Temple's bound for LiH₅⁷⁺ as a piece of the body-centred cubic lattice

Nuclei 1–6, of charges 3, 1, 1, 1, 1, 1, are fixed at (0,1,1), (1,0,0), (1,2,2), (2,1,1), (3,0,2) and (3,2,2), in units of 0.8/√3. An electron in ℝ³, at distances r₁, …, r₆ from them, has H = −½Δ − 3/r₁ − 1/r₂ − … − 1/r₆ in atomic units. We enclose its ground energy E from a trial function's mean ⟨H⟩ and variance σ².

Bounds are rounded outwards (lower ones down, upper ones up), and gaps come from the printed numbers. Each basis's ⟨H⟩ and Eckart's numerator are rounded up, and ρ and Eckart's denominator down.

The point group is C₁, and no two sites are equivalent. The distances, which the sums use unrounded, are
site | to 1 | to 2 | to 3 | to 4 | to 5 | to 6 | others' charge/distance, summed | ⟨H⟩ in its 1s orbital
1 | 0 | 0.8 | 0.8 | 0.924 | 1.53 | 1.53 | 4.89 | −9.30
2 | 0.8 | 0 | 1.31 | 0.8 | 1.31 | 1.6 | 7.16 | −5.51
3 | 0.8 | 1.31 | 0 | 0.8 | 1.31 | 0.924 | 7.61 | −5.71
4 | 0.924 | 0.8 | 0.8 | 0 | 0.8 | 0.8 | 8.25 | −5.95
5 | 1.53 | 1.31 | 1.31 | 0.8 | 0 | 0.924 | 5.82 | −5.05
6 | 1.53 | 1.6 | 0.924 | 0.8 | 0.924 | 0 | 6.00 | −5.09

If ρ is at most the next level, then ⟨(H−E)(H−ρ)⟩ ≥ 0, so E ≥ ⟨H⟩ − σ²/(ρ − ⟨H⟩) once ⟨H⟩ < ρ. Birman–Schwinger with N Sturmian shells on each of the 6 sites and a bounded tail certifies these floors under the first three levels:
N | lowest | second | third | time
2 | −11.4 | −7.66 | −6.49 | 60 ms
4 | −9.91 | −6.88 | −5.69 | 0.1 s
6 | −9.73 | −6.76 | −5.65 | 0.7 s
8 | −9.675 | −6.730 | −5.633 | 4.4 s
So take ρ = −6.73.

As a first trial function u, add up
2e^(−r₁²) + 10e^(−8r₁²);
e^(−8r₂²);
e^(−8r₃²);
2e^(−r₄²) + e^(−8r₄²).
With T = −½Δ and V = T − H, normalized u has ⟨T⟩ = 3.40, ⟨V⟩ = 12.49, ‖Tu‖² = 45.5, 2⟨Tu,Vu⟩ = 147.8 and ⟨V²⟩ = 208.3. So ⟨H⟩ is in [−9.10, −9.09] and σ² = ‖Hu‖² − ⟨H⟩² ≈ 45.5 − 147.8 + 208.3 − 82.7, from unrounded integrals, is at most 23.3, which gives E ≥ −9.10 − 23.3/2.36 ≥ −19.0.

Now give each site Gaussians with exponents 0.2×2.5ʲ, j = 0–31 for s, 1–10 for p, 1–6 for d and 2–4 for f; the interval integrals take 21 s. Temple uses the Ritz vector, and Lehmann's bound is Temple's maximized over the basis, which grows in j or in angular momentum, whichever gives the smaller σ². The split is the percentage of σ² within 0.04 of a site, from 0.04 to 0.4, and beyond 0.4 (uncertified).
basis | size | ⟨H⟩ | σ² ≤ | split | Temple | Lehmann | its gap/(−E)
s, j≤3 | 24 | −9.187 | 19.0 | 37/53/10 | −16.93 | −12.39 | 33%
s, j≤6 | 42 | −9.547 | 14.6 | 82/15/3 | −14.73 | −11.17 | 17%
s, j≤10 | 66 | −9.560 | 3.59 | 78/10/12 | −10.83 | −10.36 | 8.3%
s, j≤15 | 96 | −9.560 | 1.10 | 28/33/39 | −9.95 | −9.90 | 3.5%
sp, j≤15 | 276 | −9.6279 | 0.313 | 91/5/4 | −9.736 | −9.694 | 0.69%
sp, j≤20 | 306 | −9.6279 | 0.0582 | 51/25/24 | −9.648 | −9.647 | 0.20%
spd, j≤20 | 486 | −9.62885 | 0.0306 | 94/3/3 | −9.6395 | −9.6382 | 0.097%
spd, j≤25 | 516 | −9.62885 | 0.00491 | 64/21/15 | −9.6306 | −9.6303 | 0.015%
spd, j≤31 | 552 | −9.628852 | 0.00216 | 18/48/34 | −9.62960 | −9.62939 | 0.0056%
spdf, j≤31 | 678 | −9.628874 | 0.000496 | 47/26/27 | −9.62905 | −9.62902 | 0.0015%
In the last row Temple's bound is 0.000496/2.90 ≈ 0.00017 under ⟨H⟩, and beats the Sturmian floor −9.675.

Raising the top exponent from 1.8×10⁷ to 1.8×10⁹ divides σ² by 6.2 and lifts Temple's bound by 0.0089, while the unrounded ⟨H⟩ moves by less than 10⁻⁹. A missing cusp costs variance in proportion to (charge × ψ)² at the site. The best ψ has |ψ| = 2.7 at {1}, |ψ| = 0.47 at {2}, |ψ| = 0.53 at {3}, |ψ| = 0.54 at {4}, |ψ| = 0.11 at {5} and |ψ| = 0.12 at {6}, which, counting every site, predicts shares of 99%, <1%, <1%, <1%, <1% and <1%; within 0.04 of the sites, the row spd, j≤20 has 99%, <1%, <1%, <1%, <1% and <1%. In the row s, j≤6, Lehmann's vector cuts Temple's error, measured from −9.628874, 3.3-fold although only 42% of it is the wanted state; 55% is the last row's second Ritz state, at −6.70.

Leaving out some of the 678 functions moves the two unrounded bounds as follows:
left out | ⟨H⟩ rises by | Lehmann falls by
j>10 | 5.4×10⁻⁵ | 0.20
exponents up to 0.5 | 1.9×10⁻⁵ | 6.6×10⁻⁵
p | 0.0014 | 0.019
d | 0.00055 | 0.0051
f | 2.2×10⁻⁵ | 0.00037
those on {1} | 0.36 | 0.23
those on {2} | 0.0019 | 0.041
those on {3} | 0.0025 | 0.025
those on {4} | 0.0025 | 0.0083
those on {5} | 9.5×10⁻⁵ | 0.00069
those on {6} | 0.00011 | 0.00072

With ρ = −7.66 from N = 2, Temple's last gap would be 0.00025 in place of 0.00017. Lehmann's method with two levels under ρ = −5.64 gives E ≥ −9.62898. Its floor for the second level, with the second Ritz value, puts that level in [−6.70239, −6.70222], which is [2.92648, 2.92676] above E. By Eckart's inequality, at most (⟨H⟩ − E)/(ρ − E) ≤ 0.00011/2.89 ≤ 3.9×10⁻⁵ of the last Ritz vector's squared norm lies outside the true state. Altogether −9.62898 ≤ E ≤ −9.628874.